Width of the second band of the optical superlattice −8 cos 2x + 10 cos 4x − 12 cos 8x

An atom on the infinite line has H = −d²/dx² + V with V = −8 cos 2x + 10 cos 4x − 12 cos 8x, of period π, in recoil units. Bound the width of band 2, counting the lowest as 1.

Bounds are rounded outwards (lower ones down, upper ones up). Percentages, and bounds on the width for this V, come from the printed numbers.

V is even, so by Floquet theory gap n lies between the levels aₙ and bₙ that grow out of cos nx and sin nx. Band 2 runs from max(a₁, b₁) to min(a₂, b₂), and bounding all four as below shows that these are b₁ and b₂. Subdividing the period proves V ≥ v = −22.2, against −30 from the amplitudes alone.

b₁ is the lowest level among sin x, sin 3x, sin 5x, …, where
V sin x = 4 sin x − 9 sin 3x + 5 sin 5x + 6 sin 7x − 6 sin 9x
V sin 3x = −9 sin x + 2 sin 5x + 5 sin 7x − 6 sin 11x
V sin 5x = 5 sin x + 2 sin 3x − 4 sin 7x + 5 sin 9x − 6 sin 13x
V sin 7x = 6 sin x + 5 sin 3x − 4 sin 5x − 4 sin 9x + 5 sin 11x − 6 sin 15x
V sin 9x = −6 sin x + 5 sin 5x − 4 sin 7x − 4 sin 11x + 5 sin 13x − 6 sin 17x
Twice the mean of f(H − E)g, for f and g up to sin 9x, is the matrix

  [5 − E, −9, 5, 6, −6]
  [−9, 9 − E, 2, 5, 0]
  [5, 2, 25 − E, −4, 5]
  [6, 5, −4, 49 − E, −4]
  [−6, 0, 5, −4, 81 − E]

At E = −4.77 its pivots in Gaussian elimination (exact in sign) are 9.77, 5.48, 19.2, 9.57 and −2.37. As one is negative, min–max gives b₁ < −4.77. On the omitted waves H − E ≥ q² + v − E, where q ≥ 11 is the wave number. So the Schur complement is at least the matrix minus Σ uuᵀ/(q² + v − E), with u each wave's column of couplings. For the lower bound take E = −5:

omitted | u | denominator
sin 11x | (0, −6, 0, 5, −4) | 121 − 22.2 + 5 = 103.8
sin 13x | (0, 0, −6, 0, 5) | 169 − 22.2 + 5 = 151.8
sin 15x | (0, 0, 0, −6, 0) | 225 − 22.2 + 5 = 207.8
sin 17x | (0, 0, 0, 0, −6) | 289 − 22.2 + 5 = 271.8

The entries that change are
(2, 2): 14 − 36/103.8 ≈ 13.6532
(2, 4): 5 + 30/103.8 ≈ 5.2890
(2, 5): 0 − 24/103.8 ≈ −0.2312
(3, 3): 30 − 36/151.8 ≈ 29.7628
(3, 5): 5 + 30/151.8 ≈ 5.1976
(4, 4): 54 − 25/103.8 − 36/207.8 ≈ 53.5859
(4, 5): −4 + 20/103.8 ≈ −3.8073
(5, 5): 86 − 16/103.8 − 25/151.8 − 36/271.8 ≈ 85.5487

The pivots become 10.0, 5.55, 19.7, 10.0 and 1.30. As none is negative, b₁ ≥ −5.

b₂ is the lowest level among sin 2x, sin 4x, sin 6x, …, where
V sin 2x = −5 sin 2x − 4 sin 4x + 11 sin 6x − 6 sin 10x
V sin 4x = −4 sin 2x + 6 sin 4x − 4 sin 6x + 5 sin 8x − 6 sin 12x
V sin 6x = 11 sin 2x − 4 sin 4x − 4 sin 8x + 5 sin 10x − 6 sin 14x
V sin 8x = 5 sin 4x − 4 sin 6x − 4 sin 10x + 5 sin 12x − 6 sin 16x
V sin 10x = −6 sin 2x + 5 sin 6x − 4 sin 8x − 4 sin 12x + 5 sin 14x − 6 sin 18x
Up to sin 10x the matrix is

  [−1 − E, −4, 11, 0, −6]
  [−4, 22 − E, −4, 5, 0]
  [11, −4, 36 − E, −4, 5]
  [0, 5, −4, 64 − E, −4]
  [−6, 0, 5, −4, 100 − E]

At E = −4.82 its pivots are 3.82, 22.6, 6.65, 62.9 and −0.889. As one is negative, b₂ < −4.82. For the lower bound take E = −4.86:

omitted | u | denominator
sin 12x | (0, −6, 0, 5, −4) | 144 − 22.2 + 4.86 = 126.66
sin 14x | (0, 0, −6, 0, 5) | 196 − 22.2 + 4.86 = 178.66
sin 16x | (0, 0, 0, −6, 0) | 256 − 22.2 + 4.86 = 238.66
sin 18x | (0, 0, 0, 0, −6) | 324 − 22.2 + 4.86 = 306.66

The entries that change are
(2, 2): 26.86 − 36/126.66 ≈ 26.576
(2, 4): 5 + 30/126.66 ≈ 5.237
(2, 5): 0 − 24/126.66 ≈ −0.189
(3, 3): 40.86 − 36/178.66 ≈ 40.658
(3, 5): 5 + 30/178.66 ≈ 5.168
(4, 4): 68.86 − 25/126.66 − 36/238.66 ≈ 68.512
(4, 5): −4 + 20/126.66 ≈ −3.842
(5, 5): 104.86 − 16/126.66 − 25/178.66 − 36/306.66 ≈ 104.476

The pivots become 3.86, 22.4, 6.87, 62.5 and 1.64. As none is negative, b₂ ≥ −4.86.

So −0.09 ≤ b₂ − b₁ ≤ 0.18, which gives no useful lower bound on the width. With other numbers of waves in each sector:

waves | b₁ | b₂ | uncertainty/width | time
1 | [−18, 6] | [−10.4, −0.9] | 3.1×10⁴% | 2 ms
2 | [−7.2, −2.2] | [−7.3, −1.6] | 9849% | 2 ms
3 | [−6.0, −3.1] | [−5.00, −4.32] | 3295% | 2 ms
4 | [−5.07, −4.49] | [−4.97, −4.36] | 1095% | 2 ms
5 | [−5.00, −4.77] | [−4.853, −4.823] | 239% | 2 ms
6 | [−4.960, −4.940] | [−4.851, −4.830] | 38% | 2 ms
7 | [−4.9580, −4.9510] | [−4.84875, −4.84792] | 7.2% | 2 ms
8 | [−4.95737, −4.95666] | [−4.84873, −4.84806] | 1.3% | 2 ms
9 | [−4.95734, −4.95715] | [−4.848685, −4.848670] | 0.19% | 2 ms
10 | [−4.9573270, −4.9573185] | [−4.8486844, −4.8486759] | 0.016% | 2 ms
11 | [−4.9573268, −4.9573244] | [−4.84868405, −4.84868387] | 0.0024% | 2 ms
12 | [−4.95732663, −4.95732649] | [−4.84868405, −4.84868392] | 0.00025% | 2 ms

The width therefore lies in [0.10864244, 0.10864271], about 3.6% of the free value 4 − 1.

A band's Wannier function is centred on x = 0 if its two edges have the same parity, and on π/2 otherwise (Kohn, Zak). Certified with up to 24 waves, and rounded outwards:

band | bottom | top | centre
1 | a₀ ≥ −5.935 | a₁ ≤ −5.858 | 0
2 | b₁ ≥ −4.958 | b₂ ≤ −4.848 | 0
3 | a₂ ≥ 4.748 | a₃ ≤ 4.947 | 0
4 | b₃ ≥ 15.492 | a₄ ≤ 17.487 | π/2

Changing one amplitude:

amplitude of cos 8x | width of band 2
12 | [0.126, 0.127]
0 | [0.151, 0.152]
−6 | [0.134, 0.135]
−12 | [0.108, 0.109]
−24 | [0.0602, 0.0603]
−36 | [0.0305, 0.0306]